Completing the square for a cosh-type well in three-dimensional hyperbolic space

(a) A particle in three-dimensional hyperbolic space of curvature −1 has H = −∇² + V with V = (1/4) cosh²r + 10 sech²r (ħ²/2m = 1), where r is the distance from a fixed point. E₀ is its lowest energy. Bound E₀ from below by factorizing H, and from above by a trial state.
(b) As in (a), with V = cosh²r + 10 sech²r.

Bounds are rounded outwards (lower ones down, upper ones up). Gaps, and the percentages by which bounds miss, come from the rounded numbers as printed.

(a) The ground state has no node, so work among radial states. Here ∇²ψ = ψ″ + 2ψ′ coth r, with weight sinh²r. Put y = sech²r ∈ (0, 1], so that y′ = −2y tanh r, tanh²r = 1 − y and V = 1/(4y) + 10y.

For real W(r), integrating ‖ψ′ + Wψ‖² by parts gives H = A†A + U, with A = d/dr + W and U = V + div W − W², where div W = W′ + 2W coth r. As A†A ≥ 0, E₀ ≥ inf U, and a number lies under U if the difference can be written with no negative term.

With W = a tanh r, U = 1/(4y) + 2a − a² + (a² + a + 10)y, and inf U is largest near a = 1.24. For W = tanh r,
  div W = 2 + y and W² = 1 − y
  U = 1/(4y) + 1 + 12y
  y(U − 13/3) = 1/4 − 10y/3 + 12y² = 12(y − 5/36)² + 1/54 ≥ 0
so E₀ ≥ 13/3 > 4.33.

With W = (a + by) tanh r, U = 1/(4y) + 2a − a² + (a² − 2ab + a + 10)y + (2ab − b² + 3b)y² + b²y³, and inf U is largest near a = 1.71 and b = −3.37. For W = (3/2 − 3y) tanh r,
  div W = 3 + 3y/2 − 9y² and W² = 9/4 − 45y/4 + 18y² − 9y³
  U = 1/(4y) + 3/4 + 91y/4 − 27y² + 9y³
  y(U − 331/64) = 1/4 − 283y/64 + 91y²/4 − 27y³ + 9y⁴ = (y − 1/8)²[(1 − y)(63/4 − 9y) + 7/64] + (9/16)(y − 1/16)² ≥ 0
so E₀ ≥ 331/64 > 5.17.

With W = (a + by + ky²) tanh r, U = 1/(4y) + 2a − a² + (a² − 2ab + a + 10)y + (2ab − 2ak − b² + 3b − 2k)y² + (2ak + b² − 2bk + 5k)y³ + (2bk − k²)y⁴ + k²y⁵, and inf U is largest near a = 2.35, b = −8.75 and k = 8.39. For W = (5/2 − 9y + 8y²) tanh r,
  div W = 5 + 5y/2 − 43y² + 40y³ and W² = 25/4 − 205y/4 + 166y² − 265y³ + 208y⁴ − 64y⁵
  U = 1/(4y) − 5/4 + 255y/4 − 209y² + 305y³ − 208y⁴ + 64y⁵
  y(U − 2453/432) = 1/4 − 2993y/432 + 255y²/4 − 209y³ + 305y⁴ − 208y⁵ + 64y⁶ = (y − 1/12)²[(y − 2/3)²[64(y − 7/8)² + 116/9] + 32(y − 541/1152)² + 10007/41472] + 1549/186624 ≥ 0
so E₀ ≥ 2453/432 > 5.67.

Upper bound. The mean energy of any trial state is at least E₀. The state ψ = (sech r)^a has ⟨yⁿ⁺¹⟩/⟨yⁿ⟩ = 2(a + n − 1)/(2a + 2n + 1), and kinetic energy 3a²/(2a + 1). So ⟨H⟩ = 3a²/(2a + 1) + (2a − 1)/(8(a − 2)) + 20(a − 1)/(2a + 1), which has a minimum near a = 2.34, and a = 5/2 gives E₀ ≤ 25/8 + 1 + 5 = 73/8 < 9.13.

A more flexible state does better. Take ψ = (1 − y)φ with φ = (sech r)^(5/2), so that ψ′/φ = (9y/2 − 5/2) tanh r. Averaging over the normalized φ², ⟨yⁿ⁺¹⟩/⟨yⁿ⟩ = (2n + 3)/(2(n + 3)), so ⟨1/y⟩ = 4, ⟨y⟩ = 1/2, ⟨y²⟩ = 5/16 and ⟨y³⟩ = 7/32. Then
  norm = ⟨1 − 2y + y²⟩ = 1 − 1 + 5/16 = 5/16
  kinetic = ⟨25/4 − 115y/4 + 171y²/4 − 81y³/4⟩ = 25/4 − 115/8 + 855/64 − 567/128 = 103/128
  potential = ⟨1/(4y) − 1/2 + 41y/4 − 20y² + 10y³⟩ = 1 − 1/2 + 41/8 − 25/4 + 35/16 = 25/16
and E₀ ≤ (103/128 + 25/16)/(5/16) = 303/40 < 7.58.

So 5.67 ≤ E₀ ≤ 7.58, a gap of 56% of the zero-point energy (3.41). Numerically (uncertified) E₀ ≈ 6.569. On the same scale the lower bounds 4.33, 5.17 and 5.67 miss it by 66%, 41% and 26%, and the upper bounds 9.13 and 7.58 by 75% and 30%. In the numerical state, and for the last W, ⟨A†A⟩ makes up 17% of E₀ − 2453/432 and ⟨U − 2453/432⟩ the other 83%.

(b) Put y = sech²r ∈ (0, 1], so that y′ = −2y tanh r, tanh²r = 1 − y and V = 1/y + 10y.

With W = a tanh r, U = 1/y + 2a − a² + (a² + a + 10)y, and inf U is largest near a = 1.55. For W = 2 tanh r,
  div W = 4 + 2y and W² = 4 − 4y
  U = 1/y + 16y
  y(U − 8) = 1 − 8y + 16y² = 16(y − 1/4)² ≥ 0
so E₀ ≥ 8.

With W = (a + by) tanh r, U = 1/y + 2a − a² + (a² − 2ab + a + 10)y + (2ab − b² + 3b)y² + b²y³, and inf U is largest near a = 2.42 and b = −2.99. For W = (2 − 5y/2) tanh r,
  div W = 4 + 2y − 15y²/2 and W² = 4 − 14y + 65y²/4 − 25y³/4
  U = 1/y + 26y − 95y²/4 + 25y³/4
  y(U − 145/16) = 1 − 145y/16 + 26y² − 95y³/4 + 25y⁴/4 = (y − 1/4)²[(1 − y)(115/8 − 25y/4) + 511/832] + (4/13)(y − 29/64)² ≥ 0
so E₀ ≥ 145/16 > 9.06.

Upper bound. The state ψ = (sech r)^a has ⟨yⁿ⁺¹⟩/⟨yⁿ⟩ = 2(a + n − 1)/(2a + 2n + 1), and kinetic energy 3a²/(2a + 1). So ⟨H⟩ = 3a²/(2a + 1) + (2a − 1)/(2(a − 2)) + 20(a − 1)/(2a + 1), which has a minimum near a = 2.72, and a = 3 gives E₀ ≤ 27/7 + 5/2 + 40/7 = 169/14 < 12.08.

A more flexible state does better. Take ψ = (1 − 3y/4)φ with φ = sech³r, so that ψ′/φ = (15y/4 − 3) tanh r. Averaging over the normalized φ², ⟨yⁿ⁺¹⟩/⟨yⁿ⟩ = 2(n + 2)/(2n + 7), so ⟨1/y⟩ = 5/2, ⟨y⟩ = 4/7, ⟨y²⟩ = 8/21 and ⟨y³⟩ = 64/231. Then
  norm = ⟨1 − 3y/2 + 9y²/16⟩ = 1 − 6/7 + 3/14 = 5/14
  kinetic = ⟨9 − 63y/2 + 585y²/16 − 225y³/16⟩ = 9 − 18 + 195/14 − 300/77 = 159/154
  potential = ⟨1/y − 3/2 + 169y/16 − 15y² + 45y³/8⟩ = 5/2 − 3/2 + 169/28 − 40/7 + 120/77 = 887/308
and E₀ ≤ (159/154 + 887/308)/(5/14) = 241/22 < 10.96.

So 9.06 ≤ E₀ ≤ 10.96, a gap of 47% of the zero-point energy (4.08). Numerically (uncertified) E₀ ≈ 10.409. On the same scale the lower bounds 8.00 and 9.06 miss it by 59% and 33%, and the upper bounds 12.08 and 10.96 by 41% and 14%. In the numerical state, and for the last W, ⟨A†A⟩ makes up 39% of E₀ − 145/16 and ⟨U − 145/16⟩ the other 61%.